Thermal correlation of the spin-½ Heisenberg model in a field on the diamond chain with cross bonds at T = 10

The infinite diamond chain with cross bonds has sites A, B and C in each cell (x). With a bare letter meaning cell 0, the bonds of type 1 are the translates of A–B, A–B(−1), A–C and A–C(−1); those of type 2 are the translates of B–C. Each site has Pauli matrices σ = (X, Y, Z), and H is the sum of −σᵢ·σⱼ over bonds of type 1, (1/2) σᵢ·σⱼ over bonds of type 2 and −2 Zᵢ over sites. Bound ⟨Z₁Z₂⟩, where spin 1 is on A and spin 2 is on B, in any equilibrium state at temperature T = 10 that has all of H's symmetries.

Bounds are rounded outwards (lower ones down, upper ones up), unless marked "about". Gaps come from the printed numbers.

In equilibrium no local operator a can lower the free energy, which gives the energy–entropy balance ⟨a†[H,a]⟩/T ≥ ⟨a†a⟩ ln(⟨a†a⟩/⟨aa†⟩). The right side is convex, and so at least its tangent (1 + t)⟨a†a⟩ − c⟨aa†⟩ whenever c ≥ eᵗ.

Number the nearby sites 3 = B(−1), 4 = C, 5 = C(−1), 6 = A(1). Then [H, X₁] = 2iZ₁Y₂ − 2iY₁Z₂ + 2iZ₁Y₃ − 2iY₁Z₃ + 2iZ₁Y₄ − 2iY₁Z₄ + 2iZ₁Y₅ − 2iY₁Z₅ − 4iY₁ and [H, Z₁] = 2iY₁X₂ − 2iX₁Y₂ + 2iY₁X₃ − 2iX₁Y₃ + 2iY₁X₄ − 2iX₁Y₄ + 2iY₁X₅ − 2iX₁Y₅, and so on. Symmetry, with complex conjugation, reduces the averages needed below to m₁ = ⟨Z₁Z₂⟩, m₂ = ⟨Z₂⟩, m₃ = ⟨X₁X₂⟩, m₄ = ⟨Z₁⟩, m₅ = ⟨X₂X₄⟩, m₆ = ⟨Z₂Z₄⟩, m₇ = ⟨X₁X₂Z₆⟩, m₈ = ⟨X₁X₂Z₄⟩, m₉ = ⟨Z₁Z₂Z₆⟩, m₁₀ = ⟨Z₁X₂X₄⟩, m₁₁ = ⟨Z₁Z₂Z₄⟩, m₁₂ = ⟨Z₁Z₆⟩, m₁₃ = ⟨X₁X₂Z₃⟩ and m₁₄ = ⟨X₁X₂Z₅⟩. Each inequality is scaled to whole numbers.

For a lower bound:
a = X₂ + iY₂ has ⟨a†a⟩ = 2 − 2m₂, ⟨aa†⟩ = 2 + 2m₂ and ⟨a†[H,a]⟩ = −8 + 8m₁ + 10m₂ + 8m₃ − 8m₄ − 2m₅ − 2m₆, and with t = −1/4, c = 11/14 gives −51 + 56m₁ + 285m₂ + 56m₃ − 56m₄ − 14m₅ − 14m₆ ≥ 0.
a = X₁ + iY₁ has ⟨a†a⟩ = 2 − 2m₄, ⟨aa†⟩ = 2 + 2m₄ and ⟨a†[H,a]⟩ = −8 + 16m₁ − 16m₂ + 16m₃ + 8m₄, and with t = −1/4, c = 11/14 gives −51 + 112m₁ − 112m₂ + 112m₃ + 271m₄ ≥ 0.
The positive operator (1 − Z₃)(1 − Z₁) gives 1 + m₁ − m₂ − m₄ ≥ 0.
Added with weights 9, 8, 1647, these make 780 + 3047m₁ + 22m₂ + 1400m₃ + 17m₄ − 126m₅ − 126m₆ ≥ 0. As no m exceeds 1 in size, m₁ ≥ −2471/3047, about −0.811.

For an upper bound:
a = X₂ + iY₂ − Z₁X₂ − iZ₁Y₂ has ⟨a†a⟩ = 4 + 4m₁ − 4m₂ − 4m₄, ⟨aa†⟩ = 4 − 4m₁ + 4m₂ − 4m₄ and ⟨a†[H,a]⟩ = −8 − 4m₁ + 12m₂ + 32m₃ − 4m₅ − 4m₆ − 8m₇ − 8m₈ − 8m₉ + 4m₁₀ + 4m₁₁ + 8m₁₂ − 8m₁₃ − 8m₁₄, and with t = 1/4, c = 9/7 gives −23 − 369m₁ + 397m₂ + 112m₃ − 5m₄ − 14m₅ − 14m₆ − 28m₇ − 28m₈ − 28m₉ + 14m₁₀ + 14m₁₁ + 28m₁₂ − 28m₁₃ − 28m₁₄ ≥ 0.
a = X₂ − iY₂ + Z₁X₂ − iZ₁Y₂ has ⟨a†a⟩ = 4 + 4m₁ + 4m₂ + 4m₄, ⟨aa†⟩ = 4 − 4m₁ − 4m₂ + 4m₄ and ⟨a†[H,a]⟩ = 24 + 28m₁ + 20m₂ + 32m₃ + 32m₄ − 4m₅ − 4m₆ + 8m₇ + 8m₈ + 8m₉ − 4m₁₀ − 4m₁₁ + 8m₁₂ + 8m₁₃ + 8m₁₄, and with t = 1, c = 11/4 gives 27 − 81m₁ − 85m₂ + 16m₃ + 31m₄ − 2m₅ − 2m₆ + 4m₇ + 4m₈ + 4m₉ − 2m₁₀ − 2m₁₁ + 4m₁₂ + 4m₁₃ + 4m₁₄ ≥ 0.
Added with weights 3, 14, these make 309 − 2241m₁ + m₂ + 560m₃ + 419m₄ − 70m₅ − 70m₆ − 28m₇ − 28m₈ − 28m₉ + 14m₁₀ + 14m₁₁ + 140m₁₂ − 28m₁₃ − 28m₁₄ ≥ 0. As no m exceeds 1 in size, m₁ ≤ 193/249, about 0.775.

Imposing this for every a on k connected sites, at 12 equally spaced t up to ±1.1, with stationarity and positive density matrices on k + 1 sites, is a semidefinite program. Gaps are relative to a 14-site cluster's uncertified 0.14.
k | shapes of k sites | unknown averages | m₁ ≥ | m₁ ≤ | gap | time
1 | 2 | 6 | −0.715 | 1.000 | 1225% | 0.1 s
2 | 2 | 24 | 0.059 | 0.242 | 131% | 0.3 s
3 | 4 | 82 | 0.105 | 0.174 | 49% | 5 s

At k = 3, the range is [−0.840, 1.000] without the balance inequalities, [0.089, 0.401] with only the negative t, [0.066, 0.177] with only the positive t, and [0.102, 0.183] with four t up to ±0.9. Leaving out stationarity changes neither end by as much as 0.001. At other temperatures, with the t spaced to suit, it is [0.024, 0.030] at T = 40, [0.048, 0.069] at T = 20, [0.265, 0.450] at T = 5 and [0.624, 0.813] at T = 5/2.